Bounds on the spin states of a linear bridge between formally e_g² and e_g³ ions

The cluster has five orbitals and seven electrons, with model parameters in eV:
- ions A and B: orbitals z² and x²−y² at ε = −2.5; U = 3, J = 0.5
- ligand L: orbital z at ε = 0; no interaction
Each atom has Σ εᵢnᵢ + U Σ nᵢ↑nᵢ↓, plus Kanamori's (U − 5J/2)nᵢnⱼ − 2J Sᵢ·Sⱼ + J(c†ᵢ↑c†ᵢ↓cⱼ↓cⱼ↑ + h.c.) for each pair of its orbitals. The hopping −t Σσ (c†ᵢσ cⱼσ + h.c.) has t = 0.8 for A(z²)–L(z) and B(z²)–L(z).

E(S) is this finite model's lowest energy with total spin S, measured from −4.5 eV, the rounded minimum without hopping. Which spin is lowest, and how much of the Hilbert space does a proof need?

Bounds are rounded outwards (lower ones down, upper ones up, after a tiny safety margin that can shift even round values). Differences and percentages come from the printed numbers.

Write n(s) for an atom with n electrons and spin s. The atomic multiplets used below are
- A and B: 1(1/2) at −2.5; 2(1) at −3.5; 2(0) at −2.5 and −1.5; 3(1/2) at −1; 4(0) at 3
- L: 0 for any filling

Sort the states of spin S into classes by the multiplet on each atom, merging classes that differ by a symmetry of the bond pattern. If a state's parts have lengths xₖ, then ⟨H⟩ ≥ Σ fₖxₖ² − 2Σ τₖₗxₖxₗ, where fₖ is class k's atomic energy and τₖₗ, for l < k, is the norm of the hopping between two classes. So this comparison matrix's lowest eigenvalue bounds E(S) from below. H also conserves the parity of the electron count in each of {A(z²), L(z), B(z²)}, A(x²−y²) and B(x²−y²), so each parity sector can have its own matrix, and E(S) is at least the least of their bounds. Numerically a lowest state lies in (even, even, odd) for S = 1/2 and (odd, odd, odd) for S = 3/2. There the matrix has eight classes for S = 1/2 and two classes for S = 3/2.

class | A L B | f | τ to earlier rows, S = 1/2 | τ to earlier rows, S = 3/2 | x² at the bound, S = 1/2 | true weight
1 | 3(1/2) 2(0) 2(1) | 0 | – | – | 0.725 | 0.799
2 | 3(1/2) 2(0) 2(0) | 1 | – | no such state | 0.074 | 0.033
3 | 3(1/2) 2(0) 2(0) | 2 | – | no such state | 0.014 | 0.011
4 | 3(1/2) 1(1/2) 3(1/2) | 2.5 | 0.800 to 1, 0.980 to 2, 0.800 to 3 | 1.13 to 1 | 0.143 | 0.115
5 | 4(0) 1(1/2) 2(1) | 4 | 0.800 to 1 | no such state | 0.032 | 0.035
6 | 4(0) 1(1/2) 2(0) | 5 | 0.800 to 2 | no such state | 0.003 | 0.0003
7 | 4(0) 2(0) 1(1/2) | 5 | 0.980 to 5, 0.566 to 6 | no such state | 0.001 | 0.001
8 | 4(0) 0(0) 3(1/2) | 6.5 | 1.13 to 4, 0.980 to 5, 0.566 to 6 | no such state | 0.008 | 0.006

With their entries unrounded, the matrices' lowest eigenvalues are at least −0.524 and −0.436. Next, keep all states below a cut in f. Alone they give an upper bound. Keeping their coupling to the rest, whose own block is replaced by floors from its comparison matrix, gives a lower bound. For S = 1/2 the cuts keep 4, 24 and 34 of 40 states. The last row is a verified diagonalization, and the others took 0.1 s in all.

method | E(1/2) | E(3/2)
classes by charge alone | ≥ −0.813 | ≥ −0.559
classes by multiplet | ≥ −0.693 | ≥ −0.559
classes by multiplet and parity | ≥ −0.524 | ≥ −0.436
cut at 1 eV | [−0.524, 0.001] | [−0.436, 0.001]
cut at 3 eV | [−0.484, −0.364] | [−0.436, −0.435]
cut at 6 eV | [−0.464, −0.423] | [−0.436, −0.435]
all states | [−0.4640, −0.4639] | [−0.4360, −0.4359]

For S = 1/2 the multiplet bound in the sector shown misses the last row's upper end by 0.0601 eV, or 13% of |E(1/2)|, which measures the gain from hopping. Making the true state's couplings between classes all negative changes nothing, so the slack comes from its parts not attaining the norms and floors. The ground state is a doublet, and the quartet is 27.9 to 28.1 meV higher. Given its upper bound, the rows down to classes by multiplet and parity already exclude the other spin shown.

With every hopping scaled, the bound by multiplet and parity and a numerical eigenvector give these brackets.

factor | E(1/2) | E(3/2) | width/|E(1/2)|
0.25 | [−0.02650, −0.02623] | [−0.03161, −0.03160] | 1.0%
0.5 | [−0.1120, −0.1076] | [−0.12205, −0.12204] | 4.1%
1.5 | [−1.260, −1.090] | [−0.85773, −0.85772] | 16%
2 | [−2.179, −1.908] | [−1.33506, −1.33505] | 14%